Two spin-½ fermions on a ring with a sideways force

Two spin-½ fermions (ħ = m = 1) move in the continuum on a ring of circumference 4, with −2 ≤ x ≤ 2, in the potential v(x) = −0.2 cos(πx/2). They have the Rydberg-dressed repulsion w(r) = 0.5/[1 + (r/2)⁶] along the chord r = (4/π)|sin(πΔx/4)|. E is the lowest singlet without flux. What does a flux Φ of half a quantum do?

Bounds, including those on w and one-particle levels, are rounded outwards (lower ones down, upper ones up). Tabulated gaps come from the printed numbers.

The lowest one-particle levels are:
Φ | orbital | free wavenumber | energy to first order in v | certified at least
0 | 1 | 0 | 0 + 0 | −0.017
0 | 2, 3 | ±(1/2)π | 1.234 + 0 ± 0 | 1.230, 1.247
½ | 1, 2 | ±(1/4)π | 0.308 + 0 ± 0.100 | 0.204, 0.404
Dropping w gives E ≥ −2 × 0.017 = −0.034, and w ≥ w(4/π) ≥ 0.468 raises that to 0.434.

A preliminary trial state gives E ≤ 0.46. Bazley's inequality w ≥ P[P(w + c)⁻¹P]⁻¹P − c holds for any projection P and shift c > 0. If P keeps the orbital products with energy under the cutoff 0.46 + c, all others stay at or above 0.46, and a finite matrix gives the bound. For the orbitals (1,1) alone, ⟨w⟩ ≈ 0.490 would become 1/0.8401 − 0.7 ≈ 0.490 at c = 0.7. The cutoff 1.16 keeps one singlet and gives 0.458.

Rayleigh–Ritz gives upper bounds, and gaps are relative to w's effect, 0.492.
c | cutoff | states | lower | upper | gap | time
0.7 | 1.16 | 1 | 0.45827 | 0.45839 | 0.024% | 30 ms
3 | 3.46 | 6 | 0.4583347 | 0.4583398 | 0.0010% | 40 ms
10 | 10.46 | 15 | 0.4583378 | 0.4583382 | 8.1×10⁻⁵% | 30 ms
So 0.4583378 ≤ E ≤ 0.4583382. Even without w, the enclosures of the orbital energies would leave a gap of 3.0×10⁻⁷.

The same method encloses the other states.
state | bound without w | main orbitals and weight | lower | upper | minus E
lowest triplet at Φ = 0 | 1.213 | (1,2), over 99% | 1.6978373 | 1.6978377 | [1.2394991, 1.2394999]
lowest singlet at Φ = ½ | 0.408 | (1,1), over 99% | 0.9033582 | 0.9033586 | [0.4450200, 0.4450208]
lowest triplet at Φ = ½ | 0.608 | (1,2), over 99% | 1.0914609 | 1.0914623 | [0.6331227, 0.6331245]
The flux raises the ground state by between 0.4450200 and 0.4450208. The ground state is a singlet at both fluxes.

Other repulsions give:
w | ground state at Φ = 0 | at Φ = ½ | shift
0.05/[1 + (r/2)⁶] | singlet [0.01698, 0.01699] | singlet [0.45850, 0.45851] | [0.44151, 0.44153]
0.125/[1 + (r/2)⁶] | singlet [0.09054, 0.09055] | singlet [0.53265, 0.53266] | [0.44210, 0.44212]
0.25/[1 + (r/2)⁶] | singlet [0.21315, 0.21316] | singlet [0.65622, 0.65623] | [0.44306, 0.44308]
0.75/[1 + (r/2)⁶] | singlet [0.70350, 0.70351] | singlet [1.15046, 1.15047] | [0.44695, 0.44697]